The order of the low levels of LiHe₂H⁶⁺ (line with spacings R, 3R/2 and R, R = 1.25 bohr)

Two electrons move in the continuum around fixed nuclei: Li, H, He(1) and He(2) lie on a line in that order, with spacings R, 3R/2 and R, where R = 1.25. In atomic units Ĥ = h₁ + h₂ + 1/r₁₂, with h = −∇²/2 − 3/r_Li − 1/r_H − 2/r_He(1) − 2/r_He(2). Energies omit the nuclear repulsion, 3/1.25 + 4/1.25 + 2/1.875 + 2/3.125 + 6/3.125 + 6/4.375 ≈ 10.598. The point group is C∞v, of whose rotations about the z axis only multiples of 45° are used to sort the states. Levels are numbered 1¹Σ⁺, 2¹Σ⁺, … in each sector. How much of their order can be proved?

Bounds are rounded outwards (lower ones down, upper ones up). Gaps come from the printed numbers.

The states of h below −1.6 are counted by the eigenvalues above 1 of its Birman–Schwinger kernel. Expanding that in 2024 Sturmians, with a bound on the rest, shows that eigenvalue number 24 is at most 0.976, so there are only 23: 9×σ + 5×π + 2×δ. Gaussian orbitals |i⟩ approximate those, and 4×σ + 3×π more allow for correlation. Bounds on their residuals prove h ≥ Σ eᵢ|i⟩⟨i| − 1.6(1 − P), where P projects on all 33. These are the main ones used below, with their radius about the centre of charge, their mean inverse distance from each kind of centre (which shows where they sit) and their e:

orbital | √⟨r²⟩ | ⟨1/r_Li⟩ | ⟨1/r_H⟩ | ⟨1/r_He(1)⟩ | ⟨1/r_He(2)⟩ | e
1σ | 2.05 | 2.96 | 0.85 | 0.33 | 0.23 | −6.434
2σ | 1.69 | 0.29 | 0.47 | 1.78 | 1.22 | −5.261
3σ | 1.90 | 0.43 | 0.74 | 0.94 | 1.32 | −4.137
4σ | 1.70 | 0.74 | 1.18 | 0.85 | 0.74 | −3.693
1π | 2.0 | 0.56 | 0.64 | 0.55 | 0.40 | −2.990

Without repulsion a configuration has its bare energy, the sum of its e. A state with an electron outside P is only known to lie above −6.434 − 1.6 = −8.034, a ceiling on every bound from these orbitals. Bazley's projection restores part of the repulsion: by Cauchy–Schwarz, 1/r₁₂ is at least the operator that is (Q r₁₂ Q)⁻¹ on a set Q of configurations and 0 elsewhere, so that replacement lowers every level. Here Q holds all 1089 products, and the true Ĥ in the same space gives upper bounds (29 s). Each gap is relative to the level's distance below the one-electron ion at −6.427.

level | leading configuration (uncertified) | its bare energy | lower | upper | gap
1¹Σ⁺ | 1σ 2σ 98% | −6.434 − 5.261 = −11.695 | −11.407 | −11.390 | 0.34%
1³Σ⁺ | 1σ 2σ over 99% | −6.434 − 5.261 = −11.695 | −11.399 | −11.387 | 0.24%
2¹Σ⁺ | (1σ)² 94% | −6.434 − 6.434 = −12.868 | −11.332 | −11.156 | 3.7%
2³Σ⁺ | 1σ 3σ 92% | −6.434 − 4.137 = −10.571 | −10.233 | −10.220 | 0.34%
3¹Σ⁺ | 1σ 3σ 88% | −6.434 − 4.137 = −10.571 | −10.223 | −10.206 | 0.45%
3³Σ⁺ | 1σ 4σ 91% | −6.434 − 3.693 = −10.127 | −9.529 | −9.500 | 0.94%
4¹Σ⁺ | (2σ)² 95% | −5.261 − 5.261 = −10.522 | −9.518 | −9.435 | 2.8%
5¹Σ⁺ | 1σ 4σ 82% | −6.434 − 3.693 = −10.127 | −9.424 | −9.345 | 2.7%
1³Π | 1σ 1π 72% | −6.434 − 2.990 = −9.424 | −9.027 | −9.016 | 0.42%
1¹Π | 1σ 1π 69% | −6.434 − 2.990 = −9.424 | −9.024 | −9.012 | 0.46%
4³Σ⁺ | 2σ 3σ 90% | −5.261 − 4.137 = −9.398 | −8.835 | −8.815 | 0.84%

The same calculation puts every other level at −8.697 or above, so exactly 5·1 + 1·2 + 4·3 + 1·6 = 25 states lie lower, counting each level's spin and spatial degeneracy. The proved order is {1¹Σ⁺, 1³Σ⁺} < 2¹Σ⁺ < {2³Σ⁺, 3¹Σ⁺} < {3³Σ⁺, 4¹Σ⁺} < 5¹Σ⁺ < {1³Π, 1¹Π} < 4³Σ⁺, with overlapping enclosures in braces. Repulsion puts 1³Σ⁺ below 2¹Σ⁺, although 1σ 2σ starts 1.173 above (1σ)².

Separate Temple–Lehmann bounds with correlated Gaussians narrow 1¹Σ⁺ to [−11.39134, −11.39079], 1³Σ⁺ to [−11.388163, −11.388049], 2¹Σ⁺ to [−11.17083, −11.17040] and 1³Π to [−9.01874, −9.01691]. That sharpens the order to 1¹Σ⁺ < 1³Σ⁺ < 2¹Σ⁺ < {2³Σ⁺, 3¹Σ⁺} < {3³Σ⁺, 4¹Σ⁺} < 5¹Σ⁺ < {1¹Π, 1³Π} < 4³Σ⁺.

Where one configuration makes up at least half of both a triplet and a singlet of the same symmetry, the best of these enclosures test Hund's rule. The means are those of the pure configuration in each spin:

configuration | levels | ⟨r₁₂⟩ | ⟨1/r₁₂⟩ | singlet − triplet | lower level
1σ 2σ | 1³Σ⁺, 1¹Σ⁺ | 3.50, 3.50 | 0.300, 0.301 | [−0.003291, −0.002627] | singlet
1σ 3σ | 2³Σ⁺, 3¹Σ⁺ | 3.23, 3.20 | 0.391, 0.436 | [−0.003, 0.027] | undecided
1σ 4σ | 3³Σ⁺, 5¹Σ⁺ | 2.31, 2.22 | 0.598, 0.750 | [0.076, 0.184] | triplet
1σ 1π | 1³Π, 1¹Π | 2.39, 2.34 | 0.532, 0.588 | [−0.00709, 0.00674] | undecided